The Neumann gap of a polyomino of 24 squares

· · · A · · · · ·
· · · B C · · · ·
· · D E F G H I J
· · · · K · · · ·
L M · N O P · · ·
· Q R S T · · · ·
· U · · V W X · ·

With ∂ψ/∂n = 0 on the boundary of these 24 unit squares, the continuum −∇² has λ₁ = 0. Bound λ₂. Where does the comparison with a graph lose?

Bounds are rounded outwards (lower ones down, upper ones up). Widths come from the printed bounds.

Let m be the mean of ψ on a square. Over adjacent pairs, Σ(m − m′)² ≤ ∫|∇ψ|², and the variance within the squares is at most ∫|∇ψ|²/π². Adding the variances between and within them gives 1/λ₂ ≤ 1/a + 1/π², where a is the gap of the squares' graph Laplacian.

Dropping BE and ST leaves a tree. Join every pair of squares by its path. By Cauchy–Schwarz, 24/a is at most the largest total length of the paths through one link.

link | smaller side | sizes | each side's summed distances to it | total length
KO | ABCDEFGHIJK | 11, 13 | 29, 37 | 11×13 + 13×29 + 11×37 = 927
FK | ABCDEFGHIJ | 10, 14 | 19, 50 | 10×14 + 14×19 + 10×50 = 906
NO | LMNQRSU | 7, 17 | 19, 51 | 7×17 + 17×19 + 7×51 = 799
NS | LMQRSU | 6, 18 | 13, 68 | 6×18 + 18×13 + 6×68 = 750
RS | LMQRU | 5, 19 | 8, 86 | 5×19 + 19×8 + 5×86 = 677
QR | LMQU | 4, 20 | 4, 105 | 4×20 + 20×4 + 4×105 = 580
FG | GHIJ | 4, 20 | 6, 73 | 4×20 + 20×6 + 4×73 = 492
OT | TVWX | 4, 20 | 6, 67 | 4×20 + 20×6 + 4×67 = 468
GH | HIJ | 3, 21 | 3, 93 | 3×21 + 21×3 + 3×93 = 405
TV | VWX | 3, 21 | 3, 87 | 3×21 + 21×3 + 3×87 = 387
CF | ABC | 3, 21 | 3, 77 | 3×21 + 21×3 + 3×77 = 357
MQ | LM | 2, 22 | 1, 126 | 2×22 + 22×1 + 2×126 = 318
HI | IJ | 2, 22 | 1, 114 | 2×22 + 22×1 + 2×114 = 294
VW | WX | 2, 22 | 1, 108 | 2×22 + 22×1 + 2×108 = 282
BC | AB | 2, 22 | 1, 98 | 2×22 + 22×1 + 2×98 = 262
EF | DE | 2, 22 | 1, 80 | 2×22 + 22×1 + 2×80 = 226
LM | L | 1, 23 | 0, 148 | 23 + 148 = 171
IJ | J | 1, 23 | 0, 136 | 23 + 136 = 159
WX | X | 1, 23 | 0, 130 | 23 + 130 = 153
QU | U | 1, 23 | 0, 128 | 23 + 128 = 151
AB | A | 1, 23 | 0, 120 | 23 + 120 = 143
DE | D | 1, 23 | 0, 102 | 23 + 102 = 125
OP | P | 1, 23 | 0, 76 | 23 + 76 = 99

So a ≥ 8/309 and λ₂ ≥ 0.0258. The full Laplacian has the diagonal (1, 3, 2, 1, 3, 4, 2, 2, 2, 1, 2, 1, 2, 2, 4, 1, 3, 2, 3, 3, 1, 2, 2, 1). With 0.0488 taken off it, the pivots are 0.951, 1.90, 1.42, 0.951, 1.18, 1.66, 1.35, 1.21, 1.12, 0.062, −0.953, 0.951, 0.900, 1.95, 4.49, 0.728, 1.84, 1.41, 1.65, 1.86, 0.069, 1.11, 1.05, 0.00013. Only K's is negative, so a > 0.0488 and λ₂ ≥ 0.0485. From above, try a bilinear ψ with these corner values:

  ·   ·   ·  14  14   ·   ·   ·   ·   ·
  ·   ·   ·  13  13  13   ·   ·   ·   ·
  ·   ·  13  12  12  12  15  19  21  22
  ·   ·  13  12   9   9  16  19  21  22
−20 −19 −19  −7  −2  −1  −3   ·   ·   ·
−20 −19 −17 −10  −7  −5  −3   ·   ·   ·
  · −18 −17 −12  −9  −9 −11 −11   ·   ·
  · −18 −18   · −10 −10 −11 −11   ·   ·

Summed from A to X, ∫|∇ψ|² = (6 + 6 + 6 + 6 + 36 + 54 + 172 + 76 + 24 + 6 + 664 + 6 + 16 + 196 + 136 + 40 + 16 + 226 + 78 + 64 + 4 + 6 + 16 + 0)/6 = 310, ∫ψ² = (6564 + 5628 + 5628 + 5628 + 4572 + 3996 + 6166 + 10750 + 14412 + 16644 + 838 + 13692 + 12328 + 1618 + 574 + 340 + 11350 + 7168 + 3288 + 2056 + 11344 + 3252 + 3790 + 4356)/36 = 25997/6 and ∫ψ = −1/4. Without its mean, ψ gives λ₂ ≤ 0.0716. On triangles of diameter h, Crouzeix–Raviart elements with Liu's correction, and conforming linear ones, give these lower and upper bounds:

h | edges | lower | upper | width/upper | time
1 | 167 | 0.0541 | 0.0717 | 25% | 9 ms
1/2 | 622 | 0.0583 | 0.0654 | 11% | 20 ms
1/4 | 2396 | 0.0602 | 0.0631 | 4.6% | 40 ms
1/8 | 9400 | 0.0610 | 0.0622 | 1.9% | 0.3 s (also bounding λ₃ to λ₆)

Test each step on an accurate normalized trial state, of energy 0.06160 (uncertified). Its Σ(m − m′)² is 0.0495, which is 80% of that energy. Its means carry 99.5% of the norm, and their Rayleigh quotient on the graph is 0.0497, against a ≈ 0.0488. The largest jumps in m are 0.11 at KO, 0.11 at FK, 0.068 at RS and 0.058 at OT.